Nine quantum particles joined as a tree with six leaves: bounds from springs

Nine distinguishable particles of mass 1 move in the two-dimensional continuum at zero total momentum. They are bonded along 12, 13, 14, 15, 26, 29, 67, 68, and H = Σpᵢ²/2mᵢ + Σ_bonds v(r), with ħ = 1. Bound the ground-state energy E for v = √r and v = r.

Bounds are rounded outwards (lower ones down, upper ones up), and the constants in their formulas in the safe direction. Percentages come from the printed numbers.

If the kinetic energy is at least Σap², with each p conjugate to its bond, then E is at least the sum of the lowest levels e(a) of ap² + v. The naive split divides each particle's 1/2m equally among its bonds. Any springs kr²/2 on the bonds give a split that wastes nothing: if their ground state has ⟨r²⟩ = D on a bond, then a = kD²/2 and p = Σₗ⟨rₗ·r⟩pₗ/⟨r²⟩ (optimized Hall–Post). In the tables D, a and e are rounded down in turn, and sums count each bond of a row. For k = 1 the normal modes' z = ω² solve (z − 1)³(z⁵ − 13z⁴ + 58z³ − 102z² + 59z − 9) = 0, and are 0.238, 0.648, 1, 1, 1, 2.65, 4.13, 5.33, so Σω = ΣD ≈ 10.26.
bonds | naive a | D | a
12 | 1/8 + 1/6 = 7/24 | 1.17178 | 0.68653
13, 14, 15 | 1/8 + 1/2 = 5/8 | 1.30415 | 0.85040
26 | 1/6 + 1/6 = 1/3 | 1.20458 | 0.72550
29 | 1/6 + 1/2 = 2/3 | 1.32138 | 0.87302
67, 68 | 1/6 + 1/2 = 2/3 | 1.32616 | 0.87935

For v = √r, scaling gives e(a) ≥ 1.51575 a^(1/5). The best springs obey k ∝ 1/D^(3/4), solved by iteration (0.08 s) and rounded.
bond | naive e | e at k = 1 | tuned k | D | a | e
12 | 1.184 | 1.40591 | 1 | 1.18247 | 0.69911 | 1.41103
13 (×3) | 1.379 | 1.46741 | 0.89 | 1.37998 | 0.84743 | 1.46638
26 | 1.216 | 1.42152 | 0.97 | 1.22953 | 0.73319 | 1.42452
29 | 1.397 | 1.47513 | 0.88 | 1.40324 | 0.86639 | 1.47288
67 (×2) | 1.397 | 1.47727 | 0.87 | 1.41874 | 0.87557 | 1.47599
Summing over bonds gives E ≥ 10.728 (naive), 11.65933 (k = 1) and 11.65955 (tuned k). Parabolas α + 0.27 kr²/2 that touch v lie above it, so envelope theory gives Σα + Σω ≤ 7.615 + 9.764 × √0.27, and E ≤ 12.689. A Gaussian with variances sD has ⟨H⟩ ≤ 2.4408/s + 9.2899 s^(1/4), so E ≤ 11.729 at s = 1.04. Write it as exp(−ρ²/4s). Any function of this hyperradius ρ sees at most −0.61020∇² + 4.7003 √ρ in 16 dimensions, the operator that reproduces those terms, so E ≤ 11.717. On a tree, a product of two-body ground states has no cross terms, so E ≤ 8 e(1) ≤ 12.127, as e(1) ≤ 1.51576.
Thus 11.65955 ≤ E ≤ 11.717. Relative to the best upper bound, the three splits fall short by 8.4%, 0.49% and 0.49%, and the envelope misses by 8.3%. Tuning the springs closes under 1% of the gap left at k = 1.

For v = r, scaling gives e(a) ≥ 1.73721 a^(1/3). The best springs obey k ∝ 1/√D, solved by iteration (0.08 s) and rounded.
bond | naive e | e at k = 1 | tuned k | D | a | e
12 | 1.152 | 1.53251 | 1 | 1.17774 | 0.69353 | 1.53770
13 (×3) | 1.485 | 1.64586 | 0.94 | 1.34390 | 0.84885 | 1.64486
26 | 1.204 | 1.56098 | 0.98 | 1.22036 | 0.72974 | 1.56401
29 | 1.517 | 1.66032 | 0.93 | 1.36732 | 0.86934 | 1.65799
67 (×2) | 1.517 | 1.66433 | 0.92 | 1.38090 | 0.87716 | 1.66294
Summing over bonds gives E ≥ 11.362 (naive), 13.02005 (k = 1) and 13.02016 (tuned k). Parabolas α + 0.896 kr²/2 that touch v lie above it, so envelope theory gives Σα + Σω ≤ 4.722 + 9.977 × √0.896, and E ≤ 14.166. A Gaussian with variances sD has ⟨H⟩ ≤ 2.4941/s + 11.515 √s, so E ≤ 13.070 at s = 0.573. Functions of its hyperradius see at most −0.62353∇² + 2.9241 ρ in 16 dimensions, so E ≤ 13.061. On a tree, a product of two-body ground states has no cross terms, so E ≤ 8 e(1) ≤ 13.898, as e(1) ≤ 1.73722.
Thus 13.02016 ≤ E ≤ 13.061. Relative to the best upper bound, the three splits fall short by 13%, 0.31% and 0.31%, and the envelope misses by 8.5%. Tuning the springs closes under 1% of the gap left at k = 1.